Weighted Anderson clusters for the spin-½ Heisenberg ladder with staggered dimerization

Each cell n ∈ ℤ has spins aₙ and bₙ of length ½ (ħ = 1), and

H = Σₙ [bₙ·aₙ₊₁ + 0.25 aₙ·bₙ₊₁ + 0.75 aₙ·bₙ].

Bound the ground-state energy per cell, e, by sharing each coupling among its copies in a finite cluster, equally and then optimally.

Gaps and percentage ranges come from the printed, rounded bounds, and the ranges are rounded outwards (lower ends down, upper ends up).

If the translates of K add up to H, then e is at least K's lowest level. All bounds are verified and rounded outwards. On the consecutive sites a₁, b₁, a₂, b₂ (written a₁…b₂), equal shares give

K = b₁·a₂ + (1/4) a₁·b₂ + (3/8) (a₁·b₁ + a₂·b₂).

For total spin 0, with a₁ + b₁ of length 0 or 1, the matrix is [[−9/16, 5√3/16], [5√3/16, −7/16]]. The sectors of K begin at −(4 + √19)/8 ≈ −1.045 for total spin 0 (2 multiplets), −0.732 for 1 (3) and 0.5 for 2 (1). So e ≥ −1.045.

On a₁…a₃, equal shares give

K = (1/2) (b₁·a₂ + b₂·a₃) + (1/4) a₁·b₂ + (3/8) (a₁·b₁ + a₂·b₂).

The sectors of K begin at −0.910 for total spin ½ (5 multiplets), −0.371 for 3/2 (4) and 0.5 for 5/2 (1). So e ≥ −0.910.

The lowest multiplet has ⟨b₁·a₂⟩ = −0.543 and ⟨b₂·a₃⟩ = −0.583; ⟨a₁·b₁⟩ = −0.44 and ⟨a₂·b₂⟩ = −0.30. To first order, moving part of a positive coupling to a copy with a higher mean raises the level, though the joint optimum need not follow this for every copy. Optimizing and rounding gives

K = 0.4 b₁·a₂ + 0.6 b₂·a₃ + 0.25 a₁·b₂ + 0.2 a₁·b₁ + 0.55 a₂·b₂.

The sectors of K begin at −0.896 for total spin ½, −0.510 for 3/2 and 0.5 for 5/2. So e ≥ −0.896. This cluster's −0.895 in the table below uses the shares before rounding.

Matrix-product states of bond dimension χ give e ≤ −0.798 (χ = 2), −0.829 (χ = 4), −0.8379 (χ = 8) and −0.8382 (χ = 16 to 48). For 12 of the 21 clusters tried, picked by their results, the table has the lower bound with equal shares, that level's total spin, and the bound with optimized shares. A gap is the distance to −0.8382 as a fraction of |e| ≈ 0.8382.

cluster | spins | states | equal shares | total spin | gap | optimized | gap | time
a₁…b₂ | 4 | 16 | −1.045 | 0 | 25% | −1.045 | 25% | 0.01 s
a₁…a₃ | 5 | 32 | −0.910 | ½ | 8.6% | −0.895 | 6.8% | 0.01 s
b₁…a₄ | 6 | 64 | −0.896 | 0 | 6.9% | −0.895 | 6.8% | 0.01 s
a₁…a₄ | 7 | 128 | −0.888 | ½ | 5.9% | −0.868 | 3.6% | 0.02 s
a₁…b₄ | 8 | 256 | −0.896 | 0 | 6.9% | −0.867 | 3.4% | 0.07 s
a₁…a₅ | 9 | 512 | −0.877 | ½ | 4.6% | −0.855 | 2.0% | 0.1 s
a₁…b₅ | 10 | 1024 | −0.880 | 0 | 5.0% | −0.855 | 2.0% | 0.3 s
a₁…a₆ | 11 | 2048 | −0.870 | ½ | 3.8% | −0.8483 | 1.2% | 0.3 s
a₁…b₆ | 12 | 4096 | −0.871 | 0 | 3.9% | −0.8480 | 1.2% | 2 s
a₁…a₇ | 13 | 8192 | −0.865 | ½ | 3.2% | −0.8448 | 0.79% | 1 s
a₁…b₇ | 14 | 16384 | −0.865 | 0 | 3.2% | −0.8446 | 0.76% | 13 s
b₁…a₈ | 14 | 16384 | −0.860 | 0 | 2.6% | −0.8448 | 0.79% | 11 s

So −0.8446 ≤ e ≤ −0.8382. The lower bound comes from the row a₁…b₇, by a separate certificate that is not printed. Optimized, a₁…a₅ already beats the −0.860 of 14 spins with equal shares. On a₁…a₆ optimizing gains 0.0217. With the rest kept equal, reweighting bₙ·aₙ₊₁ alone recovers 44% of the unrounded gain; aₙ·bₙ₊₁ alone, 18%; aₙ·bₙ alone, 49% (separate gains need not add up).

On a₁…b₇, the rounded shares below, listed from left to right, prove e ≥ −0.8449. This cluster's −0.8446 in the table above uses the shares before rounding. At the optimum, some state of the lowest level gives all copies of a term one mean. The means are uncertified.

term | copies' means at equal shares | new shares | common mean at the optimum | trial state
bₙ·aₙ₊₁ | −0.53, −0.55, −0.57, −0.57, −0.55, −0.53 | 0.04, 0.18, 0.28, 0.28, 0.18, 0.04 | −0.583 | −0.613
aₙ·bₙ₊₁ | −0.28, −0.19, −0.19, −0.19, −0.19, −0.28 | 0.02, 0.04, 0.06, 0.07, 0.04, 0.02 | −0.163 | −0.127
aₙ·bₙ | −0.45, −0.32, −0.30, −0.29, −0.30, −0.32, −0.45 | 0.01, 0.08, 0.18, 0.22, 0.18, 0.07, 0.01 | −0.294 | −0.257

The classical energy is −0.5, so fluctuations deepen it by 67.6 to 69.0%. Linear spin-wave theory gives −0.7871, above [−0.8446, −0.8382].

With coupling J on aₙ·bₙ, the cluster a₁…a₃ has these rounded best shares. The upper bounds use χ ≤ 16.

J | equal-share bound | shares of bₙ·aₙ₊₁ | aₙ·bₙ | e ≥ | e ≤
0.375 | −0.809 | 0.2, 0.8 | 0.05, 0.325 | −0.799 | −0.774
1.125 | −1.080 | 0.5, 0.5 | 0.25, 0.875 | −1.059 | −1.007
1.5 | −1.296 | 0.5, 0.5 | 0.25, 1.25 | −1.275 | −1.242
2.25 | −1.794 | 0.5, 0.5 | 0.25, 2 | −1.777 | −1.761